Be³⁺ in a spherical cavity with a harmonic potential: local-energy bounds

In atomic units, H = −½∇² − 4/r + ½r² acts in the 3D continuum region r < 1.5, with ψ = 0 at r = 1.5. Bound E, the lowest level with ℓ = 3, from both sides. Levels are counted within that sector.

Bounds, including intermediate ones, are rounded outwards (lower ones down, upper ones up). Gaps and shortfalls come from the printed numbers.

The term ½r² is at least 0. Removing the wall at r = 1.5 lowers every level, to the Coulomb level n = 3 + 1 = 4, so E ≥ −4²/(2·4²) = −0.5000. A share 0.21 of the kinetic energy holds −4/r above its level n = 4, −0.5/0.21. The other 0.79 sees the empty cavity, whose lowest level exceeds 10.85, so E ≥ 0.79·10.85 − 0.5/0.21 ≥ 6.190. The tangent 4/r ≤ (13/8)/r² + 32/13 turns the empty cavity's Bessel order 7/2 into 3. That function's first positive zero exceeds 6.38, so E ≥ 6.38²/4.5 − 32/13 ≥ 6.583.

Put r = 1.5x and write the radial function as r³ f(x). On 0 < x < 1,
  Hf = [−16x f″ − 128f′ − (192 − 81x³)f]/(72x).
The boundary condition is f(1) = 0. If f > 0 inside, E lies between the extremes of the local energy e = Hf/f (Barta). For e to stay finite, f needs f′(0) = −(3/2)f(0) (the cusp) and f″(1) = −8f′(1).

For f = a₀ + a₁x + a₂x² + a₃x³ that means 3a₀ + 2a₁ = 0, a₀ + a₁ + a₂ + a₃ = 0 and 4a₁ + 9a₂ + 15a₃ = 0, so f = 4 − 6x + x² + x³ = (1 − x)(4 − 2x − x²). Then e = (288 + 64x + 108x² − 54x³ − 27x⁴)/(96 − 48x − 24x²), which is least at x = 0 and greatest at x = 1, so 3 ≤ E ≤ 379/24.

Degree 4 allows:
  f = (1 − x)(6 − 3x − 5x² + 3x³) = 6 − 9x − 2x² + 8x³ − 3x⁴,
  f′ = −9 − 4x + 24x² − 12x³,
  f″ = −4 + 48x − 36x²,
  72x·Hf = 2304x − 3456x² + 1062x³ − 153x⁴ − 162x⁵ + 648x⁶ − 243x⁷,
  e = (256 − 128x − 10x² − 27x³ − 45x⁴ + 27x⁵)/(48 − 24x − 40x² + 24x³).
Expand both polynomials in x^j(1 − x)^(5 − j):
j | numerator | denominator | ratio
0 | 256 | 48 | 5.33
1 | 1152 | 216 | 5.33
2 | 2038 | 344 | 5.92
3 | 1735 | 240 | 7.23
4 | 639 | 72 | 8.88
5 | 73 | 8 | 9.13
The denominators are positive, so f has no other zero and e is a weighted mean of the ratios. Rows 0 and 5 prove 5.33 ≤ E ≤ 9.13.

Degree 9 does better:
  f = (1 − x)(226 − 113x − 297x² + 143x³ + 194x⁴ − 91x⁵ − 102x⁶ + 87x⁷ − 19x⁸) = 226 − 339x − 184x² + 440x³ + 51x⁴ − 285x⁵ − 11x⁶ + 189x⁷ − 106x⁸ + 19x⁹,
  f′ = −339 − 368x + 1320x² + 204x³ − 1425x⁴ − 66x⁵ + 1323x⁶ − 848x⁷ + 171x⁸,
  f″ = −368 + 2640x + 612x² − 5700x³ − 330x⁴ + 7938x⁵ − 5936x⁶ + 1368x⁷,
  72x·Hf = 118080x − 175872x² − 102078x³ + 236349x⁴ + 53544x⁵ − 258600x⁶ + 171363x⁷ − 46509x⁸ − 4539x⁹ + 15309x¹⁰ − 8586x¹¹ + 1539x¹²,
  e = (39360 − 19264x − 53290x² + 25493x³ + 43341x⁴ − 42859x⁵ + 14262x⁶ − 1241x⁷ − 2754x⁸ + 2349x⁹ − 513x¹⁰)/(5424 − 2712x − 7128x² + 3432x³ + 4656x⁴ − 2184x⁵ − 2448x⁶ + 2088x⁷ − 456x⁸).
Expand both polynomials in x^j(1 − x)^(10 − j):
j | numerator | denominator | ratio
0 | 39360 | 5424 | 7.2566
1 | 374336 | 51528 | 7.2647
2 | 1544534 | 212544 | 7.2669
3 | 3628869 | 499656 | 7.2627
4 | 5377096 | 740328 | 7.2631
5 | 5259756 | 723792 | 7.2669
6 | 3450373 | 474960 | 7.2646
7 | 1507076 | 207600 | 7.2595
8 | 421549 | 58056 | 7.2611
9 | 68272 | 9408 | 7.2568
10 | 4884 | 672 | 7.2679
Rows 0 and 10 prove 7.2566 ≤ E ≤ 7.2679.

The next level in the sector is Δ ≈ 12.3 higher. Polynomials fitted to flatten e about a numerical solution's energy, checked exactly, give:
degree | lower | upper | gap/Δ | seconds
5 | 6.93 | 7.63 | 0.057 | 0.008
7 | 7.254 | 7.271 | 0.0014 | 0.01
9 | 7.26266 | 7.26284 | 1.5e-5 | 0.02
11 | 7.2627438 | 7.2627518 | 6.5e-7 | 0.02

At E ≈ 7.263 the eigenfunction's series begins 1 − 1.5x − 0.816x² + 1.96x³ + 0.186x⁴ − 1.23x⁵, and f/226 begins 1 − 1.5x − 0.814x² + 1.95x³ + 0.226x⁴ − 1.26x⁵. The printed f of degree 9 has ⟨r⟩ ≈ 0.9960, against 0.9961 for the eigenfunction (both uncertified). Its bounds are 9.2e-4 Δ apart, while its mean energy is only 8.3e-9 Δ above E (from unrounded values). The comparison bounds fall short of the best upper bound by 0.63 Δ (free atom), 0.087 Δ (shared kinetic energy) and 0.055 Δ (inverse-square tangent).

Local-energy bounds on the lowest level at four values of ℓ:
ℓ | lower | upper
0 | −7.900 | −7.899
1 | −0.565 | −0.564
2 | 3.330 | 3.331
3 | 7.262 | 7.263
So E lies above the lowest levels of ℓ = 0, 1 and 2.